Is there a gap in a qubit chain with the moves 001 ↔ 010 ↔ 111 and 100 ↔ 110?

Each site of an infinite chain has the states |0⟩, |1⟩, and H = Σhᵢ, where hᵢ acts on 3 consecutive sites as P₁ + P₂ + 2P₃, with orthogonal projectors on
P₁: 2|001⟩ − 3|010⟩ + 2|111⟩
P₂: 2|100⟩ + 3|110⟩
P₃: |101⟩
Bound Δ, the infimum of the positive spectrum over all finite defects and domain walls between zero-energy states.

All bounds are rounded outwards (lower ones down, upper ones up). The percentage width comes from the printed bounds, as does the percentage after “at least”, which is rounded down.

Up to period 3, the repeating pattern on which no term acts is 0.

Upper bounds. H maps a finite defect in such patterns only to other shapes and positions of it, and any positive level among these is at least Δ (z is the Bloch phase per step, tried at ±1). A search of hundreds of defects for low levels gave this example:
- …000 10000111 000… reaches more than 1000 shapes. Keeping 3, 10, 40, 200, 1000 of them, always adding the narrowest neighbour (widths up to 8, 8, 8, 9, 11), and minimizing ⟨H²⟩/⟨H⟩, which ignores zero modes, gives Δ ≤ 2.54, 0.222, 0.0874, 0.08690, 0.08685, the last at z = 1.

On 4 sites, h₁+h₂ splits the strings on which it acts into connected classes:
0001 0010 0100 0110 0111 1000 1100 1110: [[52,−78,0,0,52,0,0,0], [−78,169,−78,0,−78,0,0,52], [0,−78,185,102,0,0,0,−78], [0,0,102,153,0,0,0,0], [52,−78,0,0,52,0,0,0], [0,0,0,0,0,68,102,0], [0,0,0,0,0,102,221,102], [0,52,−78,0,0,0,102,205]]/221, eigenvalues 0 (×3), 0.257, 0.667, 1, 1.33, …
0011 0101 1001 1010 1101 1111: [[52,−78,0,0,0,52], [−78,559,0,0,0,−78], [0,0,120,−78,102,52], [0,0,−78,559,0,−78], [0,0,102,0,595,0], [52,−78,52,−78,0,104]]/221, eigenvalues 0.0407, 0.300, 0.571, 2.57, …
1011: 2

On 5 sites, h₁+h₂+h₃ has these classes:
the 31 strings connected to 00001: eigenvalues 0.00248, 0.0127, 0.0517, 0.0564, …

Lower bounds. Let εₘ be the least nonzero level of m consecutive terms with open ends. Terms more than 2 apart commute, so their products are ≥ 0, and ‖h‖ ≤ 2. Squaring the block and adding its translates, as Knabe did, then gives Δ ≥ (mεₘ − 2² × 2)/(m − 2), which no length below makes positive. More flexibly, a semidefinite program makes Σᵢⱼhᵢhⱼ/(m − |i − j|) − γΣhᵢ/m + Y⊗1 − 1⊗Y ≥ 0 on the block, where Y acts on the excited states of m − 1 terms, within each class of strings that they connect. Over all translates Y cancels and only distant products are missing, so H² ≥ γH and Δ ≥ γ.
m | largest matrix | εₘ ≥ | in the class of | unknowns in Y | γ | seconds
3 | 31 | 0.00248 | 00001 | 37 | fails (≈ −0.85) | 0.02
4 | 63 | 0.00634 | 000001 | 496 | 0.0109 | 0.1
5 | 127 | 0.00936 | 0000001 | 2016 | 0.0829 | 2
6 | 255 | 0.0100 | 00000001 | 8128 | 0.08624 | 78

What mattered at m = 4. Each version of that inequality is limited by a worst block state (uncertified), whose products at distance 0, 1, … add up to about the best γ, in units of its energy. With Y = 0 it has 18, 39, 16, 27% of its energy on successive terms, whereas Y forces equal shares.
version | % of its energy in the leading parts of h | products by distance | γ
Y = 0 | P₁: 59, P₂: 31, P₃: 10 | 1.098, −0.543, −1.266, 0.019 | none
no products beyond distance 2 | P₁: 53, P₂: 32, P₃: 15 | 1.151, −0.674, −0.552 | none
full | P₁: 57, P₂: 32, P₃: 11 | 1.1105, −0.5517, −0.5859, 0.0381 | 0.0109

So 0.08624 ≤ Δ ≤ 0.08685, a width of 0.70% of the upper bound. The level ε₆ ≤ 0.0101, with 1, 3, 8, 39, 32, 17% of its energy on successive terms, lies at least 88% below Δ: the ends put it inside the bulk gap.